Torsional levels of 2,3-dibromopropene

Let φ be the C–C–C–Br dihedral angle of 2,3-dibromopropene (SMILES C=C(Br)CBr). In cm⁻¹, on 2π-periodic functions,

H = −(d/dφ)F(d/dφ) + V, F = 0.514 − 0.072 cos φ + 0.222 cos 2φ − 0.047 cos 3φ + 0.049 cos 4φ,
V = 715 − 440 cos φ + 387 cos 2φ − 651 cos 3φ − 3 cos 4φ + 4 cos 5φ.

V was fitted to MP2/def2-TZVP energies along a relaxed scan (rms error 9 cm⁻¹), and F to the inverse reduced moment of inertia; the rounded numbers define H. Let E₀ < E₁ < … be the levels whose states are even in φ. Bound the ground level E₀ and the spacings above it, and find what they prove about the shape of 2,3-dibromopropene. All claims are about this model, not about experiment.

Bounds, including derived ones, the tabulated min U and any figure marked "at least" or "at most", are rounded outwards (lower ones down, upper ones up). Percentages come from the printed numbers.

Between 0° and 180°, V peaks at 57° (964.0) and 180° (2186.0). The well at 0° has V = 12.000 and V″ = 4699.00, so its harmonic quantum is √(2·0.666000·4699.00) = 79.114 and its harmonic ground level 51.557. The well at 110° has V = 0.585 and V″ = 6263.66, so its harmonic quantum is √(2·0.337119·6263.66) = 64.986 and its harmonic ground level 33.078.

For any S(φ), Barta's inequality with exp S gives E₀ ≥ min U, where U = V − (FS′)′ − FS′². A cosine series S makes U a polynomial in cos φ, whose minimum is checked by Sturm's theorem.

S = −3 cos φ − 2.4 cos 2φ gives U ≈ 707.7 − 447.6 cos φ + 382.9 cos 2φ − 645.6 cos 3φ + 0.6 cos 4φ + 4.9 cos 5φ + 0.3 cos 6φ + 0.1 cos 7φ + 0.3 cos 8φ, with the minima 3.6 at 0° and 3.4 at 110°.

S = −1.48 cos φ − 9.76 cos 2φ + 7.69 cos 3φ gives a U with the minima 31.11 at 0°, 31.06 at 110° and 31.40 at 133°.

S = −5.857 cos φ − 10.7039 cos 2φ + 7.6751 cos 3φ + 0.7084 cos 4φ gives a U with the minima 33.1373 at 0°, 33.1371 at 106° and 33.1377 at 114°.

cosines in S | best min U found | distance to the upper bound 33.197945, relative to the zero-point energy 32.6 | time
1 | 0.5 | 100% | 80 ms
2 | 3.3 | 92% | 100 ms
3 | 31.0 | 6.7% | 100 ms
4 | 33.137 | 0.19% | 200 ms
6 | 33.1930 | 0.015% | 400 ms
8 | 33.19782 | 0.00038% | 600 ms

Excited levels need another argument. Keep cos mφ for m ≤ M. Within the omitted waves H ≥ 0.331m², and only the first 5 of them couple back, so a finite matrix bounds every level from below. That floor passes E₁ only from m ≈ √(50.73/0.331) = 12.4. The upper ends are Ritz values, and the results after this table use M = 60. Rows that would repeat the one above are left out.

M | E₀ | E₁ | time
10 | [−250, 56] | [−93, 66] | 10 ms
20 | [−167, 35] | [5, 51] | 20 ms
30 | [−31, 34] | [33, 51] | 30 ms
40 | [33.19781, 33.19797] | [50.727656, 50.727657] | 40 ms
50 | [33.197944, 33.197945] | [50.727656, 50.727657] | 50 ms

In this table Barta's bound with 4 cosines is passed at M = 40. The lowest harmonic level, 33.078, is too low by at least 0.11.

With E₁ in [50.727656, 50.727657], the spacing E₁ − E₀ is 17.529 to 17.530. The same truncation works in the other sector, where the bounds are subtracted before rounding. Among sin mφ, the lowest level is at most 7×10⁻⁹ above E₀. E₀ is about 930.8 below the lowest peak, at 57°.

Which levels belong to the well at 0°? A Ritz vector's residual, over the certified distance to the neighbouring levels, bounds the error in any probability (Davis–Kahan), here by 3×10⁻⁶. The weights from 0° to 57°, with its symmetric images, are:

level | energy | weight
E₀ | [33.197944, 33.197945] | ≤ 0.001
E₁ | [50.727656, 50.727657] | ≥ 0.999

So E₁ is the first of these levels to lie mostly in that range, and it is below the well's rim, 964.0. That conformer of 2,3-dibromopropene is 17.529 to 17.530 cm⁻¹ above the ground level. Against the well at 110°, the minima alone would say 11.42, and the harmonic levels 18.48.

Gaps and ratios use the printed bounds unless stated. Intermediate decimals and uncertified values are each rounded from full precision.